Do the charges −1, −1.05 and 1.1 bind at masses 1, 0.8 and 4?

In the 3D continuum (ħ = 1), three particles with masses 1, 0.8 and 4 and charges −1, −1.05 and 1.1 have
H = p₁²/2 + 5p₂²/8 + p₃²/8 + 1.05/r₁₂ − 1.1/r₁₃ − 1.155/r₂₃.
E is the bottom of the spectrum at zero total momentum.

Final and intermediate bounds are rounded outwards (lower ones down, upper ones up), with their coefficients rounded in the safe direction and the masses around a fixed centre up. Percentages come from the printed numbers.

1. The threshold. The atom 13 has reduced mass 0.8 and energy −0.484 and the atom 23 has reduced mass 2/3 and energy −0.444675, so binding means E < −0.484. Far away, particle 2 feels −0.105/r, which guarantees some binding but not how much.

2. One exponential. Any state's mean energy bounds E from above. Put r₁₂ = x + y, r₁₃ = x + z, r₂₃ = y + z, with volume r₁₂r₁₃r₂₃ dx dy dz. For the weight exp(−αx − βy − γz), let Π = αβγ. In units of 1/Π³, the overlap (the integral of 1) is 2(α + β + γ)(αβ + αγ + βγ) − 4Π, and the integral of 1/r₁₂ is 2α²β² + (α + β + γ)Π. By parts, ψ = e^(−F) has ⟨p²⟩ = ⟨∇²F⟩/2. Between two exponentials with exponents a, b and a′, b′ at a particle, its p² gives (a + b)(a′ + b′) − (ab′ + a′b)(1 − cos θ), with θ the angle there, and the integral of 1 − cos θ₁ is 4α²(β + γ). Take ψ = exp(r₁₂/2 − 7r₁₃/2 − 2r₂₃).
ψ² has (α, β, γ) = (6, 3, 11), Π = 198 and overlap 2·20·117 − 4·198 = 3888. 1/r₁₂ gives 2·18² + 3960 = 4608, 1/r₁₃ gives 2·66² + 3960 = 12672 and 1/r₂₃ gives 2·33² + 3960 = 6138.
Then p₁² gives −(1/2)·4608 + (7/2)·12672 = 42048, p₂² gives −(1/2)·4608 + 2·6138 = 9972 and p₃² gives (7/2)·12672 + 2·6138 = 56628. The kinetic energy is (1/2)·42048 + (5/8)·9972 + (1/8)·56628 = 34335 and the net attraction is −1.05·4608 + 1.1·12672 + 1.155·6138 = 16190.19.
Multiplying the exponents by λ gives ⟨H⟩ ≤ 8.83102λ² − 4.16414λ. At λ ≈ 0.2358, E ≤ −4.16414²/(4·8.83102) ≤ −0.49088. That is 1.4% below −0.484.

3. Two exponentials. Take ψ = φ + 2χ/3, with φ = exp(2r₁₂ − 6r₁₃ − 9r₂₃) and χ = exp(−9r₁₃ − 2r₂₃).
φ² has (α, β, γ) = (8, 14, 30), Π = 3360 and overlap 2·52·772 − 4·3360 = 66848. 1/r₁₂ gives 2·112² + 174720 = 199808, 1/r₁₃ gives 2·240² + 174720 = 289920 and 1/r₂₃ gives 2·420² + 174720 = 527520.
Then p₁² gives −2·199808 + 6·289920 = 1339904, p₂² gives −2·199808 + 9·527520 = 4348064 and p₃² gives 6·289920 + 9·527520 = 6487200. The kinetic energy is (1/2)·1339904 + (5/8)·4348064 + (1/8)·6487200 = 4198392 and the net attraction is −1.05·199808 + 1.1·289920 + 1.155·527520 = 718399.2.
φχ has (α, β, γ) = (13, 9, 26), Π = 3042 and overlap 2·48·689 − 4·3042 = 53976. 1/r₁₂ gives 2·117² + 146016 = 173394, 1/r₁₃ gives 2·338² + 146016 = 374504 and 1/r₂₃ gives 2·234² + 146016 = 255528. The three 1 − cos θ give 23660, 12636 and 59488.
Then p₁² gives 36·53976 + 18·23660 = 2369016, p₂² gives 14·53976 + 4·12636 = 806208 and p₃² gives 165·53976 − 93·59488 = 3373656. The kinetic energy is (1/2)·2369016 + (5/8)·806208 + (1/8)·3373656 = 2110095 and the net attraction is −1.05·173394 + 1.1·374504 + 1.155·255528 = 525025.54.
χ² has (α, β, γ) = (18, 4, 22), Π = 1584 and overlap 2·44·556 − 4·1584 = 42592. 1/r₁₂ gives 2·72² + 69696 = 80064, 1/r₁₃ gives 2·396² + 69696 = 383328 and 1/r₂₃ gives 2·88² + 69696 = 85184.
Then p₁² gives 9·383328 = 3449952, p₂² gives 2·85184 = 170368 and p₃² gives 9·383328 + 2·85184 = 3620320. The kinetic energy is (1/2)·3449952 + (5/8)·170368 + (1/8)·3620320 = 2283996 and the net attraction is −1.05·80064 + 1.1·383328 + 1.155·85184 = 435981.12.
Relative to φ², the other two have the weights (4/3)·(560/507)³ ≈ 1.796714 and (4/9)·(70/33)³ ≈ 4.241991. The sums are about 344502 for the norm, 17678300 for the kinetic energy and 3511150 for the attraction.
Multiplying the exponents by λ gives ⟨H⟩ ≤ 51.3156λ² − 10.1919λ. At λ ≈ 0.09931, E ≤ −10.1919²/(4·51.3156) ≤ −0.50605.

4. Bazley's lower bound. Since p₃² = (p₁ + p₂)² = 0.24p₁² − 6p₂²/19 + (25/19)(0.76p₁ + p₂)², the kinetic energy is at least that of masses 0.944 and 0.854 around a fixed centre. Without 1.05/r₁₂ the ground state is exp(−1.0384r₁₃ − 0.98637r₂₃), at −0.57112 − 0.569628675 = −1.140748675, and the next level is 0.42722150625 higher. The bare ground state has ⟨r₁₂⟩ = 3/2.0768 + 3/1.97274 − (3·1.0384² + 7·1.0384·0.98637 + 3·0.98637²)/(2·2.02477³) ≤ 2.163, so by Cauchy–Schwarz 1.05/r₁₂ is at least 1.05/2.163 times its projector. That lifts this one state and leaves the next level where it is.
E ≥ −1.140748675 + min(1.05/2.163, 0.42722150625) ≥ −0.71353.

Result: −0.71353 ≤ E ≤ −0.50605. The system is bound by at least 0.50605 − 0.484 = 0.02205, or about 4.6% of the atom's binding energy. A large basis gives −0.51105 (uncertified), so the proof finds about 82% of the binding.
Step 3's state has ⟨1/r₁₂⟩ ≤ 0.246, ⟨1/r₁₃⟩ ≈ 0.746 and ⟨1/r₂₃⟩ ≈ 0.389. So it stays below −0.484 while the coefficient of 1/r₁₂ is under 1.05 + 0.02205/0.246 ≥ 1.139.

Second case. Three particles with masses 1, 0.8 and 4 and charges −1, −1.1 and 1.1 have
H = p₁²/2 + 5p₂²/8 + p₃²/8 + 1.1/r₁₂ − 1.1/r₁₃ − 1.21/r₂₃.

1. The threshold. The atom 13 has reduced mass 0.8 and energy −0.484 and the atom 23 has reduced mass 2/3 and energy −14641/30000, so binding means E < −14641/30000 ≈ −0.48803.

2. One exponential. Take ψ = exp(r₁₂/2 − 5r₁₃/2 − 2r₂₃).
ψ² has (α, β, γ) = (4, 3, 9), Π = 108 and overlap 2·16·75 − 4·108 = 1968. 1/r₁₂ gives 2·12² + 1728 = 2016, 1/r₁₃ gives 2·36² + 1728 = 4320 and 1/r₂₃ gives 2·27² + 1728 = 3186.
Then p₁² gives −(1/2)·2016 + (5/2)·4320 = 9792, p₂² gives −(1/2)·2016 + 2·3186 = 5364 and p₃² gives (5/2)·4320 + 2·3186 = 17172. The kinetic energy is (1/2)·9792 + (5/8)·5364 + (1/8)·17172 = 10395 and the net attraction is −1.1·2016 + 1.1·4320 + 1.21·3186 = 6389.46.
Multiplying the exponents by λ gives ⟨H⟩ ≤ 5.28202λ² − 3.24667λ. At λ ≈ 0.3073, E ≤ −3.24667²/(4·5.28202) ≤ −0.49890. That is 2.2% below −14641/30000.

3. Two exponentials. Take ψ = φ + 2χ/3, with φ = exp(r₁₂ − 4r₁₃ − 7r₂₃) and χ = exp(−8r₁₃ − 2r₂₃).
φ² has (α, β, γ) = (6, 12, 22), Π = 1584 and overlap 2·40·468 − 4·1584 = 31104. 1/r₁₂ gives 2·72² + 63360 = 73728, 1/r₁₃ gives 2·132² + 63360 = 98208 and 1/r₂₃ gives 2·264² + 63360 = 202752.
Then p₁² gives −73728 + 4·98208 = 319104, p₂² gives −73728 + 7·202752 = 1345536 and p₃² gives 4·98208 + 7·202752 = 1812096. The kinetic energy is (1/2)·319104 + (5/8)·1345536 + (1/8)·1812096 = 1227024 and the net attraction is −1.1·73728 + 1.1·98208 + 1.21·202752 = 272257.92.
φχ has (α, β, γ) = (11, 8, 21), Π = 1848 and overlap 2·40·487 − 4·1848 = 31568. 1/r₁₂ gives 2·88² + 73920 = 89408, 1/r₁₃ gives 2·231² + 73920 = 180642 and 1/r₂₃ gives 2·168² + 73920 = 130368. The three 1 − cos θ give 14036, 8192 and 33516.
Then p₁² gives 24·31568 + 8·14036 = 869920, p₂² gives 12·31568 + 2·8192 = 395200 and p₃² gives 110·31568 − 64·33516 = 1327456. The kinetic energy is (1/2)·869920 + (5/8)·395200 + (1/8)·1327456 = 847892 and the net attraction is −1.1·89408 + 1.1·180642 + 1.21·130368 = 258102.68.
χ² has (α, β, γ) = (16, 4, 20), Π = 1280 and overlap 2·40·464 − 4·1280 = 32000. 1/r₁₂ gives 2·64² + 51200 = 59392, 1/r₁₃ gives 2·320² + 51200 = 256000 and 1/r₂₃ gives 2·80² + 51200 = 64000.
Then p₁² gives 8·256000 = 2048000, p₂² gives 2·64000 = 128000 and p₃² gives 8·256000 + 2·64000 = 2176000. The kinetic energy is (1/2)·2048000 + (5/8)·128000 + (1/8)·2176000 = 1376000 and the net attraction is −1.1·59392 + 1.1·256000 + 1.21·64000 = 293708.8.
Relative to φ², the other two have the weights (4/3)·(6/7)³ = 288/343 and (4/9)·(99/80)³ ≈ 0.84227344. The sums are about 84562.83 for the norm, 3097925 for the kinetic energy and 736357.0 for the attraction.
Multiplying the exponents by λ gives ⟨H⟩ ≤ 36.6346λ² − 8.70780λ. At λ ≈ 0.1188, E ≤ −8.70780²/(4·36.6346) ≤ −0.51744.

4. Bazley's lower bound. Since p₃² = (p₁ + p₂)² = 0.07p₁² − 7p₂²/93 + (100/93)(0.93p₁ + p₂)², the kinetic energy is at least that of masses 0.983 and 0.813 around a fixed centre. Without 1.1/r₁₂ the ground state is exp(−1.0813r₁₃ − 0.98373r₂₃), at −0.594715 − 0.59515665 = −1.18987165, and the next level is 0.44603625 higher. The bare ground state has ⟨r₁₂⟩ = 3/2.1626 + 3/1.96746 − (3·1.0813² + 7·1.0813·0.98373 + 3·0.98373²)/(2·2.06503³) ≤ 2.126, so by Cauchy–Schwarz 1.1/r₁₂ is at least 1.1/2.126 times its projector.
E ≥ −1.18987165 + min(1.1/2.126, 0.44603625) ≥ −0.74384.

Result: −0.74384 ≤ E ≤ −0.51744. The system is bound by at least 0.51744 − 14641/30000 ≥ 0.02940, or about 6.0% of the atom's binding energy. A large basis gives −0.52375 (uncertified), so the proof finds about 82% of the binding.
Step 3's state has ⟨1/r₁₂⟩ ≤ 0.280, ⟨1/r₁₃⟩ ≈ 0.654 and ⟨1/r₂₃⟩ ≈ 0.514. So it stays below −14641/30000 while the coefficient of 1/r₁₂ is under 1.1 + 0.02940/0.280 ≥ 1.20.